# A lower bound for every wave function made of electron pairs in fixed orbitals: the valence electrons of the sulfonium ion

The sulfonium ion (H₃S⁺, SMILES [SH3+]). Bond lengths in Å: S–H2, S–H3, S–H4 1.36. We keep 8 electrons in 7 localized RHF/6-31G orbitals, and freeze the other 10. Filled in the mean field: 1 = σ(S–H2), 2 = σ(S–H3), 3 = sp(S), 4 = σ(S–H4). Empty: 5 = σ*(S–H4), 6 = σ*(S–H2), 7 = σ*(S–H3). Only h_pp and the Coulomb and exchange integrals are kept, as no others matter below.

H = Σ h_pq E_pq + ½ Σ (pq|rs) (E_pq E_rs − δ_qr E_ps), where E_pq = a†_p↑ a_q↑ + a†_p↓ a_q↓. It is defined by these rounded integrals, in units of 5 millihartree, with h_pq = h_qp and (pq|rs) = (qp|rs) = (rs|pq). Any others are zero.
h11 = −765, h22 = −765, h33 = −750, h44 = −765, h55 = −597, h66 = −597, h77 = −597
(11|11) = 121, (11|22) = 74, (11|33) = 78, (11|44) = 74, (11|55) = 69, (11|66) = 108, (11|77) = 69, (22|22) = 121, (22|33) = 78, (22|44) = 74, (22|55) = 69, (22|66) = 69, (22|77) = 108, (33|33) = 121, (33|44) = 78, (33|55) = 75, (33|66) = 75, (33|77) = 75, (44|44) = 121, (44|55) = 108, (44|66) = 69, (44|77) = 69, (55|55) = 108, (55|66) = 65, (55|77) = 65, (66|66) = 108, (66|77) = 65, (77|77) = 108
(12|12) = 4, (13|13) = 6, (14|14) = 4, (15|15) = 3, (16|16) = 28, (17|17) = 3, (23|23) = 6, (24|24) = 4, (25|25) = 3, (26|26) = 3, (27|27) = 28, (34|34) = 6, (35|35) = 7, (36|36) = 7, (37|37) = 7, (45|45) = 28, (46|46) = 3, (47|47) = 3, (56|56) = 2, (57|57) = 2, (67|67) = 2

Proved bounds are rounded outwards, the gaps between them come from the printed numbers, and a number after “at most” is rounded up. Means, estimates and other approximate numbers below are rounded one at a time, so a list of them can miss its exact total in the last digit, and one that shows as zero may just be small.

Let E be the lowest energy of 8 electrons among states in which each of these orbitals is either empty or doubly occupied (seniority zero). They include perfect pairing, the antisymmetrized geminal power and pair coupled cluster in these orbitals, so a lower bound on E limits the expectation value of H in any of those wave functions.

## Pairs as hard-core bosons

Let b_p = a_p↓ a_p↑ and N_p = b_p†b_p, which is 0 or 1. The b of different orbitals commute, and b_p b_p† = 1 − N_p. On these states
H = Σ_p (2 h_pp + (pp|pp)) N_p + Σ_{p<q} (4 (pp|qq) − 2 K_pq) N_p N_q + Σ_{p<q} K_pq (b_p†b_q + b_q†b_p),
with K_pq = (pq|pq). Count departures from the mean-field state Φ by x_i = 1 − N_i for its filled orbitals and x_a = N_a for its empty ones. Then the first two sums are
D = −3842 + 533 x1 + 533 x2 + 479 x3 + 533 x4 + 116 x5 + 116 x6 + 116 x7 + 288 x1x2 + 300 x1x3 + 288 x1x4 − 270 x1x5 − 376 x1x6 − 270 x1x7 + 300 x2x3 + 288 x2x4 − 270 x2x5 − 270 x2x6 − 376 x2x7 + 300 x3x4 − 286 x3x5 − 286 x3x6 − 286 x3x7 − 376 x4x5 − 270 x4x6 − 270 x4x7 + 256 x5x6 + 256 x5x7 + 256 x6x7

## A trial state

Moving a pair from i to a raises D by some Δ. If that were the only excitation, it would have the amplitude −t, with t = K/(Δ/2 + √(Δ²/4 + K²)), and would lower the energy by K t. These are the main ones. Of the twelve excitations with a nonzero K, we keep only the ten with the largest t.

| i → a | K | Δ | t | K t |
| --- | --- | --- | --- | --- |
| 1 → 5 | 3 | 379 | 0.008 | 0.02 |
| 1 → 6 | 28 | 273 | 0.1015 | 2.84 |
| 1 → 7 | 3 | 379 | 0.008 | 0.02 |
| 2 → 5 | 3 | 379 | 0.008 | 0.02 |
| 2 → 6 | 3 | 379 | 0.008 | 0.02 |
| 2 → 7 | 28 | 273 | 0.1015 | 2.84 |
| 3 → 5 | 7 | 309 | 0.023 | 0.16 |
| 3 → 6 | 7 | 309 | 0.023 | 0.16 |
| 3 → 7 | 7 | 309 | 0.023 | 0.16 |
| 4 → 5 | 28 | 273 | 0.1015 | 2.84 |

Tuning the amplitudes numerically for the lowest energy gives
ψ = exp(−0.01 b5†b1 − 0.1 b6†b1 − 0.01 b7†b1 − 0.01 b5†b2 − 0.01 b6†b2 − 0.1 b7†b2 − 0.02 b5†b3 − 0.02 b6†b3 − 0.02 b7†b3 − 0.1 b5†b4) Φ.
Summing exactly over its 30 configurations gives ⟨x⟩ ≈ (0.010, 0.010, 0.001, 0.010, 0.010, 0.010, 0.010). D has the mean −3833.37 and the hops −17.56, both rounded up, so E ≤ −3850.93.

## A nearly linear bound on D

The squares will need a positive multiple of each x, so first get rid of most of D's products. They are large, but they are nearly those of the square of the total charge. With y_i = −x_i and y_a = x_a, the sum Σ y is zero, so we may subtract (Σ λ_p y_p)(Σ y). That takes λ_p + λ_q from the coefficient of each y_p y_q, and λ_p from that of x_p, as x² = x. If every y_p y_q had the same coefficient, taking each λ to be half of it would remove them all. In general we tune the λ numerically for the best final bound, together with the bounds on the products that remain. That tuning allows the square of any combination of the b, or of the b†, and not only the simpler squares in the next section. Tuning the λ, with general squares and nothing rounded, reaches a lower bound of about −3851.04 (computed, not proved). With
λ = (142, 142, 158, 142, 128, 128, 128),
D = −3842 + 391 x1 + 391 x2 + 321 x3 + 391 x4 − 12 x5 − 12 x6 − 12 x7 + 4 x1x2 + 4 x1x4 − 106 x1x6 + 4 x2x4 − 106 x2x7 − 106 x4x5
Drop the positive products. Bound each negative one by its own x, using x_p (1 − x_q) ≥ 0:
−106 x1x6 ≥ −106 x1, −106 x2x7 ≥ −106 x2, −106 x4x5 ≥ −106 x4
That leaves
D ≥ −3842 + 285 x1 + 285 x2 + 321 x3 + 285 x4 − 12 x5 − 12 x6 − 12 x7

## Squares that vanish to first order

To first order in its amplitudes, a state like ψ is annihilated by B_i = b_i† + Σ_a t_ia b_a† and by B_a = b_a + Σ_i t_ia b_i. Subtract Σ z_p B_p†B_p from H. That removes the hop between i and a exactly if t_ia = K_ia/(z_i + z_a). The squares of the B also contain z_p x_p + r_p (1 − x_p), where r_p = Σ_q z_q t_pq², which we round up, and the r are what lowers the bound. A hop c between two filled or two empty orbitals becomes a square when |c| (x_p + x_q) is added, so that is taken from the x too. The z should be as large as all this allows. Subtracting μ Σ y trades the filled orbitals' coefficients against the empty ones'. The numerically tuned value μ = −144 leaves room for
z = (129.6, 129.6, 160.4, 129.6, 130.4, 130.4, 130.4)
B1 = b1† + (3/260) b5† + (28/260) b6† + (3/260) b7†
B2 = b2† + (3/260) b5† + (3/260) b6† + (28/260) b7†
B3 = b3† + (7/290.8) b5† + (7/290.8) b6† + (7/290.8) b7†
B4 = b4† + (28/260) b5† + (3/260) b6† + (3/260) b7†
B5 = b5 + (3/260) b1 + (3/260) b2 + (7/290.8) b3 + (28/260) b4
B6 = b6 + (28/260) b1 + (3/260) b2 + (7/290.8) b3 + (3/260) b4
B7 = b7 + (3/260) b1 + (28/260) b2 + (7/290.8) b3 + (3/260) b4

The squares' cross terms also change the hops between two filled or two empty orbitals, to c = K_pq − Σ_s z_s t_ps t_qs. The table below adds up their unrounded sizes for each orbital, and rounds up. The c are about
3.66 for 1–2, 5.59 for 1–3, 3.66 for 1–4, 5.59 for 2–3, 3.66 for 2–4, 5.59 for 3–4, 1.57 for 5–6, 1.57 for 5–7, 1.57 for 6–7

| orbital | coefficient of x, with μ | z | r | sizes of its leftover hops | what is left |
| --- | --- | --- | --- | --- | --- |
| 1 | 141 | 129.6 | 1.548 | 12.91 | 0.038 |
| 2 | 141 | 129.6 | 1.548 | 12.91 | 0.038 |
| 3 | 177 | 160.4 | 0.227 | 16.77 | 0.057 |
| 4 | 141 | 129.6 | 1.548 | 12.91 | 0.038 |
| 5 | 132 | 130.4 | 1.631 | 3.14 | 0.091 |
| 6 | 132 | 130.4 | 1.631 | 3.14 | 0.091 |
| 7 | 132 | 130.4 | 1.631 | 3.14 | 0.091 |

No leftover is negative. Hence E ≥ −3842 − 1.548 − 1.548 − 0.227 − 1.548 − 1.631 − 1.631 − 1.631 = −3851.764.

The lower bound is at most 0.84 below the upper bound. Evaluating each nonnegative part in ψ shows where that slack lies.

| part | slack |
| --- | --- |
| the squares for the filled orbitals | 0.07 |
| the squares for the empty orbitals | 0.08 |
| the squares for the leftover hops | 0.63 |
| the products that were dropped or bounded | 0.04 |
| the leftover terms in x, and rounding | 0.01 |
| rounding of the total and of the rows above | 0.01 |

## Putting the other hops to work

A hop K between two filled or two empty orbitals was paid for by the plain square of b_p + b_q or its adjoint, which doesn't vanish on ψ. Use the square of B_p + B_q instead. It pays for part of the main hops as well, and should win back up to about K Σ_s (t_ps + t_qs)².

| hop | K | estimated gain |
| --- | --- | --- |
| 1–2 | 4 | 0.12 |
| 1–3 | 6 | 0.12 |
| 1–4 | 4 | 0.12 |
| 2–3 | 6 | 0.12 |
| 2–4 | 4 | 0.12 |
| 3–4 | 6 | 0.12 |
| 5–6 | 2 | 0.06 |
| 5–7 | 2 | 0.06 |
| 6–7 | 2 | 0.06 |

Do this for 1–2, 1–3, 1–4, 2–3, 2–4, 3–4, 5–6, 5–7 and 6–7. So subtract Σ Z_pq B_p†B_q, where the matrix Z has z on its diagonal and these K off it, and is positive definite. The amplitudes must now solve Σ_j Z_ij t_ja + Σ_b t_ib Z_ba = K_ia, and r_p = Σ t_pq Z_qs t_sp. With μ = −148, take
z = (137.5, 137.5, 172.1, 137.5, 136.7, 136.7, 136.7)
B1 = b1† + 0.0081 b5† + 0.1013 b6† + 0.0081 b7†
B2 = b2† + 0.0081 b5† + 0.0081 b6† + 0.1013 b7†
B3 = b3† + 0.0201 b5† + 0.0201 b6† + 0.0201 b7†
B4 = b4† + 0.1013 b5† + 0.0081 b6† + 0.0081 b7†
B5 = b5 + 0.0081 b1 + 0.0081 b2 + 0.0201 b3 + 0.1013 b4
B6 = b6 + 0.1013 b1 + 0.0081 b2 + 0.0201 b3 + 0.0081 b4
B7 = b7 + 0.0081 b1 + 0.1013 b2 + 0.0201 b3 + 0.0081 b4

The squares' cross terms also change the hops between two filled or two empty orbitals, to c = K_pq − Z_pq − Σ t_ps Z_su t_uq. The table below adds up their unrounded sizes for each orbital, and rounds up. The c are about
−0.26 for 1–2, −0.33 for 1–3, −0.26 for 1–4, −0.33 for 2–3, −0.26 for 2–4, −0.33 for 3–4, −0.38 for 5–6, −0.38 for 5–7, −0.38 for 6–7

| orbital | coefficient of x, with μ | z | r | sizes of its leftover hops | what is left |
| --- | --- | --- | --- | --- | --- |
| 1 | 137 | 137.5 | 1.428 | 0.85 | 0.078 |
| 2 | 137 | 137.5 | 1.428 | 0.85 | 0.078 |
| 3 | 173 | 172.1 | 0.171 | 1 | 0.071 |
| 4 | 137 | 137.5 | 1.428 | 0.85 | 0.078 |
| 5 | 136 | 136.7 | 1.541 | 0.77 | 0.071 |
| 6 | 136 | 136.7 | 1.541 | 0.77 | 0.071 |
| 7 | 136 | 136.7 | 1.541 | 0.77 | 0.071 |

No leftover is negative. Rounding the amplitudes leaves hops between filled and empty orbitals whose sizes add up to at most 0.053. Hence E ≥ −3842 − 1.428 − 1.428 − 0.171 − 1.428 − 1.541 − 1.541 − 1.541 − 0.053 = −3851.131.

The lower bound is at most 0.21 below the upper bound. Evaluating each nonnegative part in ψ shows where that slack lies.

| part | slack |
| --- | --- |
| the squares for the filled orbitals | 0.02 |
| the squares for the empty orbitals | 0.03 |
| the squares for the leftover hops | 0.04 |
| the products that were dropped or bounded | 0.04 |
| the leftover terms in x, and rounding | 0.06 |
| rounding of the total and of the rows above | 0.02 |

## Testing a natural-orbital functional

Piris's functional PNOF7 prescribes the means of x_p x_q and b_p†b_q directly, without a wave function. Pair the orbitals as 1–6, 2–7 and 4–5, and let φ_p = √(⟨x_p⟩(1 − ⟨x_p⟩)). The two orbitals of a pair are excited together, with ⟨b_i†b_a⟩ = −φ_i. Orbitals of different pairs are excited independently, and yet have ⟨b_p†b_q⟩ = −φ_p φ_q. With ⟨x⟩ = 0.012, 0.012 and 0.012 for the pairs, which is near its minimum, and 0 for any other orbital, its energy is about −3851.32. That is below the bound, so no paired state has these means, and some part of the proof must be negative for them.

| part | value for PNOF7 |
| --- | --- |
| the squares for the filled orbitals | −0.25 |
| the squares for the empty orbitals | −0.09 |
| the squares for the leftover hops | 0.10 |
| the products that were dropped or bounded | 0.00 |
| the leftover terms in x, and rounding | 0.06 |
| rounding of the total and of the rows above | −0.01 |

## Result

So, rounding outwards, −3851.14 ≤ E ≤ −3850.93 is proved for this Hamiltonian. The window is 0.21 wide (about 1.1 millihartree), against the 8.93 by which the upper bound lies below the mean-field determinant. Diagonalizing in floating point gives E ≈ −3850.99, which isn't part of the proof.

# The same method for the valence electrons of the sulfonium ion with its S–H4 bond stretched to 2.00 Å

The sulfonium ion (H₃S⁺, SMILES [SH3+]), with its S–H4 bond stretched from 1.36 to 2.00 Å. Bond lengths in Å: S–H2, S–H3 1.35. We keep 8 electrons in 7 localized RHF/6-31G orbitals, and freeze the other 10. Filled in the mean field: 1 = σ(S–H2), 2 = σ(S–H3), 3 = sp(S), 4 = σ(S–H4). Empty: 5 = σ*(S–H4), 6 = σ*(S–H2), 7 = σ*(S–H3). Only h_pp and the Coulomb and exchange integrals are kept, as no others matter below.

H = Σ h_pq E_pq + ½ Σ (pq|rs) (E_pq E_rs − δ_qr E_ps), where E_pq = a†_p↑ a_q↑ + a†_p↓ a_q↓. It is defined by these rounded integrals, in units of 5 millihartree, with h_pq = h_qp and (pq|rs) = (qp|rs) = (rs|pq). Any others are zero.
h11 = −749, h22 = −749, h33 = −746, h44 = −660, h55 = −543, h66 = −584, h77 = −584
(11|11) = 121, (11|22) = 74, (11|33) = 77, (11|44) = 69, (11|55) = 59, (11|66) = 108, (11|77) = 69, (22|22) = 121, (22|33) = 77, (22|44) = 69, (22|55) = 59, (22|66) = 69, (22|77) = 108, (33|33) = 121, (33|44) = 75, (33|55) = 64, (33|66) = 75, (33|77) = 75, (44|44) = 91, (44|55) = 87, (44|66) = 65, (44|77) = 65, (55|55) = 102, (55|66) = 55, (55|77) = 55, (66|66) = 108, (66|77) = 65, (77|77) = 108
(12|12) = 4, (13|13) = 5, (14|14) = 4, (15|15) = 2, (16|16) = 28, (17|17) = 3, (23|23) = 5, (24|24) = 4, (25|25) = 2, (26|26) = 3, (27|27) = 28, (34|34) = 8, (35|35) = 6, (36|36) = 8, (37|37) = 8, (45|45) = 28, (46|46) = 3, (47|47) = 3, (56|56) = 2, (57|57) = 2, (67|67) = 2

Let E be the lowest energy of 8 electrons among states in which each of these orbitals is either empty or doubly occupied (seniority zero).

## Pairs as hard-core bosons

On these states
H = Σ_p (2 h_pp + (pp|pp)) N_p + Σ_{p<q} (4 (pp|qq) − 2 K_pq) N_p N_q + Σ_{p<q} K_pq (b_p†b_q + b_q†b_p),
with K_pq = (pq|pq). Count departures from the mean-field state Φ by x_i = 1 − N_i for its filled orbitals and x_a = N_a for its empty ones. Then the first two sums are
D = −3650 + 523 x1 + 523 x2 + 491 x3 + 409 x4 + 16 x5 + 124 x6 + 124 x7 + 288 x1x2 + 298 x1x3 + 268 x1x4 − 232 x1x5 − 376 x1x6 − 270 x1x7 + 298 x2x3 + 268 x2x4 − 232 x2x5 − 270 x2x6 − 376 x2x7 + 284 x3x4 − 244 x3x5 − 284 x3x6 − 284 x3x7 − 292 x4x5 − 254 x4x6 − 254 x4x7 + 216 x5x6 + 216 x5x7 + 256 x6x7

## A trial state

Of the twelve excitations with a nonzero K, we keep only the ten with the largest t.

| i → a | K | Δ | t | K t |
| --- | --- | --- | --- | --- |
| 1 → 6 | 28 | 271 | 0.102 | 2.86 |
| 1 → 7 | 3 | 377 | 0.008 | 0.02 |
| 2 → 6 | 3 | 377 | 0.008 | 0.02 |
| 2 → 7 | 28 | 271 | 0.102 | 2.86 |
| 3 → 5 | 6 | 263 | 0.023 | 0.14 |
| 3 → 6 | 8 | 331 | 0.024 | 0.19 |
| 3 → 7 | 8 | 331 | 0.024 | 0.19 |
| 4 → 5 | 28 | 133 | 0.2019 | 5.65 |
| 4 → 6 | 3 | 279 | 0.011 | 0.03 |
| 4 → 7 | 3 | 279 | 0.011 | 0.03 |

Tuning the amplitudes numerically for the lowest energy gives
ψ = exp(−0.1 b6†b1 − 0.01 b7†b1 − 0.01 b6†b2 − 0.1 b7†b2 − 0.02 b5†b3 − 0.02 b6†b3 − 0.02 b7†b3 − 0.2 b5†b4 − 0.01 b6†b4 − 0.01 b7†b4) Φ.
Summing exactly over its 31 configurations gives ⟨x⟩ ≈ (0.010, 0.010, 0.001, 0.039, 0.039, 0.010, 0.010). D has the mean −3639.032 and the hops −22.778, both rounded up, so E ≤ −3661.81.

## A nearly linear bound on D

With y_i = −x_i and y_a = x_a, the sum Σ y is zero, so we may subtract (Σ λ_p y_p)(Σ y). Tuning the λ, with general squares and nothing rounded, reaches a lower bound of about −3661.92 (computed, not proved). With
λ = (142, 142, 156, 126, 88, 128, 128),
D = −3650 + 381 x1 + 381 x2 + 335 x3 + 283 x4 − 72 x5 − 4 x6 − 4 x7 + 4 x1x2 − 2 x1x5 − 106 x1x6 − 2 x2x5 − 106 x2x7 + 2 x3x4 − 78 x4x5
Drop the positive products. Bound each negative one by its own x, using x_p (1 − x_q) ≥ 0:
−2 x1x5 ≥ −2 x1, −106 x1x6 ≥ −106 x1, −2 x2x5 ≥ −2 x2, −106 x2x7 ≥ −106 x2, −78 x4x5 ≥ −78 x4
That leaves
D ≥ −3650 + 273 x1 + 273 x2 + 335 x3 + 205 x4 − 72 x5 − 4 x6 − 4 x7

## Squares that vanish to first order

Subtract Σ z_p B_p†B_p from H. That removes the hop between i and a exactly if t_ia = K_ia/(z_i + z_a). The numerically tuned value μ = −133 leaves room for
z = (129.6, 129.6, 185.4, 60.4, 61.2, 127.6, 127.6)
B1 = b1† + (2/190.8) b5† + (28/257.2) b6† + (3/257.2) b7†
B2 = b2† + (2/190.8) b5† + (3/257.2) b6† + (28/257.2) b7†
B3 = b3† + (6/246.6) b5† + (8/313) b6† + (8/313) b7†
B4 = b4† + (28/121.6) b5† + (3/188) b6† + (3/188) b7†
B5 = b5 + (2/190.8) b1 + (2/190.8) b2 + (6/246.6) b3 + (28/121.6) b4
B6 = b6 + (28/257.2) b1 + (3/257.2) b2 + (8/313) b3 + (3/188) b4
B7 = b7 + (3/257.2) b1 + (28/257.2) b2 + (8/313) b3 + (3/188) b4

The squares' cross terms also change the hops between two filled or two empty orbitals, to c = K_pq − Σ_s z_s t_ps t_qs. The table below adds up their unrounded sizes for each orbital, and rounds up. The c are about
3.67 for 1–2, 4.59 for 1–3, 3.61 for 1–4, 4.59 for 2–3, 3.61 for 2–4, 7.55 for 3–4, 1.50 for 5–6, 1.50 for 5–7, 1.53 for 6–7

| orbital | coefficient of x, with μ | z | r | sizes of its leftover hops | what is left |
| --- | --- | --- | --- | --- | --- |
| 1 | 140 | 129.6 | 1.537 | 11.87 | 0.067 |
| 2 | 140 | 129.6 | 1.537 | 11.87 | 0.067 |
| 3 | 202 | 185.4 | 0.203 | 16.74 | 0.063 |
| 4 | 72 | 60.4 | 3.31 | 14.77 | 0.14 |
| 5 | 61 | 61.2 | 3.341 | 3 | 0.141 |
| 6 | 129 | 127.6 | 1.691 | 3.04 | 0.051 |
| 7 | 129 | 127.6 | 1.691 | 3.04 | 0.051 |

No leftover is negative. Hence E ≥ −3650 − 1.537 − 1.537 − 0.203 − 3.31 − 3.341 − 1.691 − 1.691 = −3663.31.

The lower bound is at most 1.50 below the upper bound.

| part | slack |
| --- | --- |
| the squares for the filled orbitals | 0.13 |
| the squares for the empty orbitals | 0.12 |
| the squares for the leftover hops | 1.16 |
| the products that were dropped or bounded | 0.07 |
| the leftover terms in x, and rounding | 0.02 |

## Putting the other hops to work

A hop K between two filled or two empty orbitals was paid for by the plain square of b_p + b_q or its adjoint, which doesn't vanish on ψ. Use the square of B_p + B_q instead.

| hop | K | estimated gain |
| --- | --- | --- |
| 1–2 | 4 | 0.12 |
| 1–3 | 5 | 0.10 |
| 1–4 | 4 | 0.30 |
| 2–3 | 5 | 0.10 |
| 2–4 | 4 | 0.30 |
| 3–4 | 8 | 0.55 |
| 5–6 | 2 | 0.16 |
| 5–7 | 2 | 0.16 |
| 6–7 | 2 | 0.07 |

Do this for 1–2, 1–3, 1–4, 2–3, 2–4, 3–4, 5–6, 5–7 and 6–7. So subtract Σ Z_pq B_p†B_q, where the matrix Z has z on its diagonal and these K off it, and is positive definite. The amplitudes must now solve Σ_j Z_ij t_ja + Σ_b t_ib Z_ba = K_ia, and r_p = Σ t_pq Z_qs t_sp. With μ = −138, take
z = (135.5, 135.5, 196.1, 69, 68.1, 134.7, 134.7)
B1 = b1† + 0.0043 b5† + 0.1029 b6† + 0.0082 b7†
B2 = b2† + 0.0043 b5† + 0.0082 b6† + 0.1029 b7†
B3 = b3† + 0.0161 b5† + 0.022 b6† + 0.022 b7†
B4 = b4† + 0.2028 b5† + 0.0096 b6† + 0.0096 b7†
B5 = b5 + 0.0043 b1 + 0.0043 b2 + 0.0161 b3 + 0.2028 b4
B6 = b6 + 0.1029 b1 + 0.0082 b2 + 0.022 b3 + 0.0096 b4
B7 = b7 + 0.0082 b1 + 0.1029 b2 + 0.022 b3 + 0.0096 b4

The squares' cross terms also change the hops between two filled or two empty orbitals, to c = K_pq − Z_pq − Σ t_ps Z_su t_uq. The table below adds up their unrounded sizes for each orbital, and rounds up. The c are about
−0.25 for 1–2, −0.34 for 1–3, −0.25 for 1–4, −0.34 for 2–3, −0.25 for 2–4, −0.30 for 3–4, −0.41 for 5–6, −0.41 for 5–7, −0.41 for 6–7

| orbital | coefficient of x, with μ | z | r | sizes of its leftover hops | what is left |
| --- | --- | --- | --- | --- | --- |
| 1 | 135 | 135.5 | 1.442 | 0.85 | 0.092 |
| 2 | 135 | 135.5 | 1.442 | 0.85 | 0.092 |
| 3 | 197 | 196.1 | 0.153 | 0.99 | 0.063 |
| 4 | 67 | 69 | 2.842 | 0.8 | 0.042 |
| 5 | 66 | 68.1 | 2.962 | 0.82 | 0.042 |
| 6 | 134 | 134.7 | 1.589 | 0.82 | 0.069 |
| 7 | 134 | 134.7 | 1.589 | 0.82 | 0.069 |

No leftover is negative. Rounding the amplitudes leaves hops between filled and empty orbitals whose sizes add up to at most 0.095. Hence E ≥ −3650 − 1.442 − 1.442 − 0.153 − 2.842 − 2.962 − 1.589 − 1.589 − 0.095 = −3662.114.

The lower bound is at most 0.31 below the upper bound.

| part | slack |
| --- | --- |
| the squares for the filled orbitals | 0.02 |
| the squares for the empty orbitals | 0.02 |
| the squares for the leftover hops | 0.08 |
| the products that were dropped or bounded | 0.07 |
| the leftover terms in x, and rounding | 0.11 |
| rounding of the total and of the rows above | 0.01 |

## Testing a natural-orbital functional

Piris's functional PNOF7 prescribes the means of x_p x_q and b_p†b_q directly, without a wave function. Pair the orbitals as 1–6, 2–7 and 4–5, and let φ_p = √(⟨x_p⟩(1 − ⟨x_p⟩)). With ⟨x⟩ = 0.013, 0.013 and 0.046 for the pairs, which is near its minimum, and 0 for any other orbital, its energy is about −3662.61. That is below the bound, so no paired state has these means, and some part of the proof must be negative for them.

| part | value for PNOF7 |
| --- | --- |
| the squares for the filled orbitals | −0.55 |
| the squares for the empty orbitals | −0.30 |
| the squares for the leftover hops | 0.20 |
| the products that were dropped or bounded | 0.05 |
| the leftover terms in x, and rounding | 0.11 |
| rounding of the total and of the rows above | −0.01 |

## Result

So, rounding outwards, −3662.12 ≤ E ≤ −3661.81 is proved for this Hamiltonian. The window is 0.31 wide (about 1.6 millihartree), against the 11.81 by which the upper bound lies below the mean-field determinant. Diagonalizing in floating point gives E ≈ −3661.84, which isn't part of the proof.

# The same method for the valence electrons of the sulfonium ion with its S–H4 bond stretched to 2.80 Å

The sulfonium ion (H₃S⁺, SMILES [SH3+]), with its S–H4 bond stretched from 1.36 to 2.80 Å. Bond lengths in Å: S–H2, S–H3 1.36. We keep 8 electrons in 7 localized RHF/6-31G orbitals, and freeze the other 10. Filled in the mean field: 1 = σ(S–H2), 2 = σ(S–H3), 3 = sp(S), 4 = σ(S–H4). Empty: 5 = σ*(S–H4), 6 = σ*(S–H2), 7 = σ*(S–H3). Only h_pp and the Coulomb and exchange integrals are kept, as no others matter below.

H = Σ h_pq E_pq + ½ Σ (pq|rs) (E_pq E_rs − δ_qr E_ps), where E_pq = a†_p↑ a_q↑ + a†_p↓ a_q↓. It is defined by these rounded integrals, in units of 5 millihartree, with h_pq = h_qp and (pq|rs) = (qp|rs) = (rs|pq). Any others are zero.
h11 = −736, h22 = −736, h33 = −738, h44 = −615, h55 = −459, h66 = −574, h77 = −574
(11|11) = 120, (11|22) = 73, (11|33) = 76, (11|44) = 68, (11|55) = 47, (11|66) = 108, (11|77) = 69, (22|22) = 120, (22|33) = 76, (22|44) = 68, (22|55) = 47, (22|66) = 69, (22|77) = 108, (33|33) = 119, (33|44) = 76, (33|55) = 51, (33|66) = 75, (33|77) = 75, (44|44) = 78, (44|55) = 68, (44|66) = 64, (44|77) = 64, (55|55) = 102, (55|66) = 45, (55|77) = 45, (66|66) = 108, (66|77) = 66, (77|77) = 108
(12|12) = 4, (13|13) = 5, (14|14) = 4, (15|15) = 2, (16|16) = 28, (17|17) = 3, (23|23) = 5, (24|24) = 4, (25|25) = 2, (26|26) = 3, (27|27) = 28, (34|34) = 11, (35|35) = 4, (36|36) = 8, (37|37) = 8, (45|45) = 26, (46|46) = 3, (47|47) = 3, (56|56) = 1, (57|57) = 1, (67|67) = 2

Let E be the lowest energy of 8 electrons among states in which each of these orbitals is either empty or doubly occupied (seniority zero).

## Pairs as hard-core bosons

On these states
H = Σ_p (2 h_pp + (pp|pp)) N_p + Σ_{p<q} (4 (pp|qq) − 2 K_pq) N_p N_q + Σ_{p<q} K_pq (b_p†b_q + b_q†b_p),
with K_pq = (pq|pq). Count departures from the mean-field state Φ by x_i = 1 − N_i for its filled orbitals and x_a = N_a for its empty ones. Then the first two sums are
D = −3531 + 510 x1 + 510 x2 + 487 x3 + 342 x4 − 32 x5 + 140 x6 + 140 x7 + 284 x1x2 + 294 x1x3 + 264 x1x4 − 184 x1x5 − 376 x1x6 − 270 x1x7 + 294 x2x3 + 264 x2x4 − 184 x2x5 − 270 x2x6 − 376 x2x7 + 282 x3x4 − 196 x3x5 − 284 x3x6 − 284 x3x7 − 220 x4x5 − 250 x4x6 − 250 x4x7 + 178 x5x6 + 178 x5x7 + 260 x6x7

## A trial state

Of the twelve excitations with a nonzero K, we keep only the ten with the largest t.

| i → a | K | Δ | t | K t |
| --- | --- | --- | --- | --- |
| 1 → 6 | 28 | 274 | 0.101 | 2.83 |
| 1 → 7 | 3 | 380 | 0.008 | 0.02 |
| 2 → 6 | 3 | 380 | 0.008 | 0.02 |
| 2 → 7 | 28 | 274 | 0.101 | 2.83 |
| 3 → 5 | 4 | 259 | 0.015 | 0.06 |
| 3 → 6 | 8 | 343 | 0.0233 | 0.19 |
| 3 → 7 | 8 | 343 | 0.0233 | 0.19 |
| 4 → 5 | 26 | 90 | 0.268 | 6.97 |
| 4 → 6 | 3 | 232 | 0.013 | 0.04 |
| 4 → 7 | 3 | 232 | 0.013 | 0.04 |

Tuning the amplitudes numerically for the lowest energy gives
ψ = exp(−0.1 b6†b1 − 0.01 b7†b1 − 0.01 b6†b2 − 0.1 b7†b2 − 0.02 b6†b3 − 0.02 b7†b3 − 0.27 b5†b4 − 0.01 b6†b4 − 0.01 b7†b4) Φ.
Summing exactly over its 25 configurations gives ⟨x⟩ ≈ (0.010, 0.010, 0.001, 0.068, 0.068, 0.010, 0.010). D has the mean −3519.06 and the hops −24.93, both rounded up, so E ≤ −3543.99.

## A nearly linear bound on D

With y_i = −x_i and y_a = x_a, the sum Σ y is zero, so we may subtract (Σ λ_p y_p)(Σ y). Tuning the λ, with general squares and nothing rounded, reaches a lower bound of about −3544.06 (computed, not proved). With
λ = (140, 140, 154, 124, 48, 130, 130),
D = −3531 + 370 x1 + 370 x2 + 333 x3 + 218 x4 − 80 x5 + 10 x6 + 10 x7 + 4 x1x2 + 4 x1x5 − 106 x1x6 + 4 x2x5 − 106 x2x7 + 4 x3x4 + 6 x3x5 − 48 x4x5 + 4 x4x6 + 4 x4x7
Keep each positive product k_ia x_i x_a whose filled and empty orbitals are joined by a hop, and drop the other positive products. Bound each negative one by its own x, using x_p (1 − x_q) ≥ 0:
−106 x1x6 ≥ −106 x1, −106 x2x7 ≥ −106 x2, −48 x4x5 ≥ −48 x5
That leaves
D ≥ −3531 + 264 x1 + 264 x2 + 333 x3 + 218 x4 − 128 x5 + 10 x6 + 10 x7 + 4 x1x5 + 4 x2x5 + 6 x3x5 + 4 x4x6 + 4 x4x7

## Squares that vanish to first order

Subtract Σ z_p B_p†B_p from H. Subtract the square of b_i†b_a + t_ia too, with the weight k_ia, which uses up a kept product and costs k_ia t_ia². That removes the hop between i and a exactly if t_ia = K_ia/(z_i + z_a + k_ia). The numerically tuned value μ = −165 leaves room for
z = (89.3, 89.3, 148.6, 39.6, 40.1, 173.8, 173.8)
B1 = b1† + (2/133.4) b5† + (28/263.1) b6† + (3/263.1) b7†
B2 = b2† + (2/133.4) b5† + (3/263.1) b6† + (28/263.1) b7†
B3 = b3† + (4/194.7) b5† + (8/322.4) b6† + (8/322.4) b7†
B4 = b4† + (26/79.7) b5† + (3/217.4) b6† + (3/217.4) b7†
B5 = b5 + (2/133.4) b1 + (2/133.4) b2 + (4/194.7) b3 + (26/79.7) b4
B6 = b6 + (28/263.1) b1 + (3/263.1) b2 + (8/322.4) b3 + (3/217.4) b4
B7 = b7 + (3/263.1) b1 + (28/263.1) b2 + (8/322.4) b3 + (3/217.4) b4

The squares' cross terms also change the hops between two filled or two empty orbitals, to c = K_pq − Σ_s z_s t_ps t_qs. The table below adds up their unrounded sizes for each orbital, and rounds up. The c are about
3.57 for 1–2, 4.48 for 1–3, 3.52 for 1–4, 4.48 for 2–3, 3.52 for 2–4, 10.61 for 3–4, 0.59 for 5–6, 0.59 for 5–7, 1.68 for 6–7

| orbital | coefficient of x, with μ | z | r | sizes of its leftover hops | what is left |
| --- | --- | --- | --- | --- | --- |
| 1 | 99 | 89.3 | 2.001 | 11.57 | 0.131 |
| 2 | 99 | 89.3 | 2.001 | 11.57 | 0.131 |
| 3 | 168 | 148.6 | 0.231 | 19.58 | 0.051 |
| 4 | 53 | 39.6 | 4.334 | 17.66 | 0.074 |
| 5 | 37 | 40.1 | 4.318 | 1.18 | 0.038 |
| 6 | 175 | 173.8 | 1.123 | 2.28 | 0.043 |
| 7 | 175 | 173.8 | 1.123 | 2.28 | 0.043 |

No leftover is negative. The terms k t² add up to at most 0.006. Hence E ≥ −3531 − 2.001 − 2.001 − 0.231 − 4.334 − 4.318 − 1.123 − 1.123 − 0.006 = −3546.137.

The lower bound is at most 2.15 below the upper bound.

| part | slack |
| --- | --- |
| the squares for the filled orbitals | 0.23 |
| the squares for the empty orbitals | 0.19 |
| the squares for the leftover hops | 1.67 |
| the squares of the b_i†b_a + t | 0.02 |
| the products that were dropped or bounded | 0.02 |
| the leftover terms in x, and rounding | 0.02 |

## Putting the other hops to work

A hop K between two filled or two empty orbitals was paid for by the plain square of b_p + b_q or its adjoint, which doesn't vanish on ψ. Use the square of B_p + B_q instead.

| hop | K | estimated gain |
| --- | --- | --- |
| 1–2 | 4 | 0.11 |
| 1–3 | 5 | 0.10 |
| 1–4 | 4 | 0.53 |
| 2–3 | 5 | 0.10 |
| 2–4 | 4 | 0.53 |
| 3–4 | 11 | 1.36 |
| 5–6 | 1 | 0.13 |
| 5–7 | 1 | 0.13 |
| 6–7 | 2 | 0.06 |

Do this for 1–2, 1–3, 1–4, 2–3, 2–4, 3–4, 5–6 and 5–7, and skip any hop whose estimate is under 5% of the largest. So subtract Σ Z_pq B_p†B_q, where the matrix Z has z on its diagonal and these K off it, and is positive definite. The amplitudes must now solve Σ_j Z_ij t_ja + Σ_b t_ib Z_ba + k_ia t_ia = K_ia, and r_p = Σ t_pq Z_qs t_sp. With μ = −173, take
z = (91.8, 91.8, 159.1, 47.8, 47.7, 181.9, 181.9)
B1 = b1† + 0.0053 b5† + 0.1016 b6† + 0.0089 b7†
B2 = b2† + 0.0053 b5† + 0.0089 b6† + 0.1016 b7†
B3 = b3† + 0.0043 b5† + 0.0215 b6† + 0.0215 b7†
B4 = b4† + 0.2711 b5† + 0.0088 b6† + 0.0088 b7†
B5 = b5 + 0.0053 b1 + 0.0053 b2 + 0.0043 b3 + 0.2711 b4
B6 = b6 + 0.1016 b1 + 0.0089 b2 + 0.0215 b3 + 0.0088 b4
B7 = b7 + 0.0089 b1 + 0.1016 b2 + 0.0215 b3 + 0.0088 b4

The squares' cross terms also change the hops between two filled or two empty orbitals, to c = K_pq − Z_pq − Σ t_ps Z_su t_uq. The table below adds up their unrounded sizes for each orbital, and rounds up. The c are about
−0.33 for 1–2, −0.43 for 1–3, −0.28 for 1–4, −0.43 for 2–3, −0.28 for 2–4, −0.14 for 3–4, −0.37 for 5–6, −0.37 for 5–7, 1.68 for 6–7

| orbital | coefficient of x, with μ | z | r | sizes of its leftover hops | what is left |
| --- | --- | --- | --- | --- | --- |
| 1 | 91 | 91.8 | 1.895 | 1.05 | 0.045 |
| 2 | 91 | 91.8 | 1.895 | 1.05 | 0.045 |
| 3 | 160 | 159.1 | 0.17 | 1.01 | 0.06 |
| 4 | 45 | 47.8 | 3.544 | 0.69 | 0.054 |
| 5 | 45 | 47.7 | 3.571 | 0.75 | 0.121 |
| 6 | 183 | 181.9 | 1.076 | 2.06 | 0.116 |
| 7 | 183 | 181.9 | 1.076 | 2.06 | 0.116 |

No leftover is negative. Rounding the amplitudes leaves hops between filled and empty orbitals whose sizes add up to at most 0.092. The terms k t² add up to at most 0.001. Hence E ≥ −3531 − 1.895 − 1.895 − 0.17 − 3.544 − 3.571 − 1.076 − 1.076 − 0.092 − 0.001 = −3544.32.

The lower bound is at most 0.33 below the upper bound.

| part | slack |
| --- | --- |
| the squares for the filled orbitals | 0.01 |
| the squares for the empty orbitals | 0.02 |
| the squares for the leftover hops | 0.16 |
| the squares of the b_i†b_a + t | 0.01 |
| the products that were dropped or bounded | 0.02 |
| the leftover terms in x, and rounding | 0.11 |

## Testing a natural-orbital functional

Piris's functional PNOF7 prescribes the means of x_p x_q and b_p†b_q directly, without a wave function. Pair the orbitals as 1–6, 2–7 and 4–5, and let φ_p = √(⟨x_p⟩(1 − ⟨x_p⟩)). With ⟨x⟩ = 0.013, 0.013 and 0.076 for the pairs, which is near its minimum, and 0 for any other orbital, its energy is about −3544.99. That is below the bound, so no paired state has these means, and some part of the proof must be negative for them.

| part | value for PNOF7 |
| --- | --- |
| the squares for the filled orbitals | −0.81 |
| the squares for the empty orbitals | −0.21 |
| the squares for the leftover hops | 0.23 |
| the squares of the b_i†b_a + t | 0.01 |
| the products that were dropped or bounded | 0.00 |
| the leftover terms in x, and rounding | 0.11 |

## Result

So −3544.32 ≤ E ≤ −3543.99 is proved for this Hamiltonian. The window is 0.33 wide (about 1.7 millihartree), against the 12.99 by which the upper bound lies below the mean-field determinant. Diagonalizing in floating point gives E ≈ −3544.02, which isn't part of the proof.